Three strictly correlated electrons in a dot of 9 squares

In the continuous plane, the density ρ is constant on unit squares, listed with their lowest corners: A (0,0) 0.1, B (1,0) 0.2, C (2,0) 0.8, D (0,1) 0.2, E (1,1) 0.3, F (2,1) 0.25, G (3,1) 0.15, H (0,2) 0.25, J (1,2) 0.75. Pairs at distance d repel with w = 1/d. V is the least mean repulsion of any plan, a joint distribution of the 3 positions with density ρ.

Bounds on V are rounded outwards (lower ones down, upper ones up). Gaps come from the printed numbers.

With ∫rρ = (5.3, 4.4) and ∫r²ρ = 20.40, the mean d² of a pair is at most (20.40 − 47.45/3) ≈ 4.58, which would need a fixed centre of mass. As w is falling and convex in d², V ≥ 1.401.

A plan on cell centres becomes a continuous one, with the same distances, when all particles slide together across their cells. This one gives V ≤ 1.741:
probability | cells | d² | repulsion, rounded
0.1 | ACJ | 4, 5, 5 | 0.5000 + 0.4472 + 0.4472 = 1.3944
0.2 | BFJ | 2, 4, 2 | 0.7071 + 0.5000 + 0.7071 = 1.9142
0.2 | CDJ | 5, 5, 2 | 0.4472 + 0.4472 + 0.7071 = 1.6015
0.25 | CEH | 2, 8, 2 | 0.7071 + 0.3536 + 0.7071 = 1.7678
0.05 | CEJ | 2, 5, 1 | 0.7071 + 0.4472 + 1.0000 = 2.1543
0.05 | CFJ | 1, 5, 2 | 1.0000 + 0.4472 + 0.7071 = 2.1543
0.15 | CGJ | 2, 5, 5 | 0.7071 + 0.4472 + 0.4472 = 1.6015

For a lower bound, take any plan and round each coordinate up or down at random, independently and without bias, to a mesh of spacing h. That adds a variance of h²/6 on average, so if w″ ≤ κ the repulsion rises by at most κh²/6 for each pair and axis, or κh² in all. Lowering 1/d to (3c² − d²)/(2c³) for d < c makes κ = 2/c³. Whatever the plan, each cell's weight goes equally to its corners, giving node occupations m. So for any potential u on the nodes, the rounded plan costs at least the mesh bound, Σmu + min(repulsion − Σu), minimized over all their configurations. For h = 1 and c = 2.1, with an optimal u rounded:
y = 0, x = 0, 1, 2, 3: m = 0.025, 0.075, 0.25, 0.2; u = 0.05, 0.229, 0.274, 0.129
y = 1, x = 0, 1, 2, 3, 4: m = 0.075, 0.2, 0.3875, 0.3, 0.0375; u = 0.187, 0.445, 0.508, 0.312, 0.016
y = 2, x = 0, 1, 2, 3, 4: m = 0.1125, 0.375, 0.325, 0.1, 0.0375; u = 0.187, 0.443, 0.483, 0.267, 0.011
y = 3, x = 0, 1, 2: m = 0.0625, 0.25, 0.1875; u = 0, 0.187, 0.23
Rounded down, Σmu is 0.9679 and the minimum is 0.4048, with particles at (0, 1), (3, 1) and (2, 2).

Finer meshes, with upper bounds from sliding plans across cells of side h (the best of which stands for V in gap/V), give
h | nodes | c | mesh bound | κh², rounded up | V ≥ | V ≤ | gap/V | time
1 | 17 | 2.1 | 1.372 | 0.216 | 1.156 | 1.741 | 38% | 0.02 s
1/2 | 51 | 1.8 | 1.481 | 0.086 | 1.395 | 1.586 | 12% | 0.04 s
1/3 | 103 | 1.8 | 1.494 | 0.039 | 1.455 | 1.562 | 6.9% | 0.2 s
1/4 | 173 | 1.7 | 1.513 | 0.026 | 1.487 | 1.555 | 4.4% | 0.7 s
1/6 | 367 | 1.7 | 1.516 | 0.012 | 1.504 | 1.549 | 2.9% | 7 s

Averages over the finest plan (uncertified):
one electron in | the others' centre | nearest neighbour
A, around (0.5, 0.5) | (2.0, 1.7) | 2.0
B, around (1.5, 0.5) | (2.1, 1.8) | 1.7
C, around (2.5, 0.5) | (1.4, 2.0) | 1.7
D, around (0.5, 1.5) | (2.1, 1.6) | 1.8
E, around (1.5, 1.5) | (2.0, 1.5) | 1.6
F, around (2.5, 1.5) | (1.4, 1.3) | 1.7
G, around (3.5, 1.5) | (1.6, 1.4) | 1.9
H, around (0.5, 2.5) | (2.2, 1.0) | 1.7
J, around (1.5, 2.5) | (1.9, 1.0) | 1.7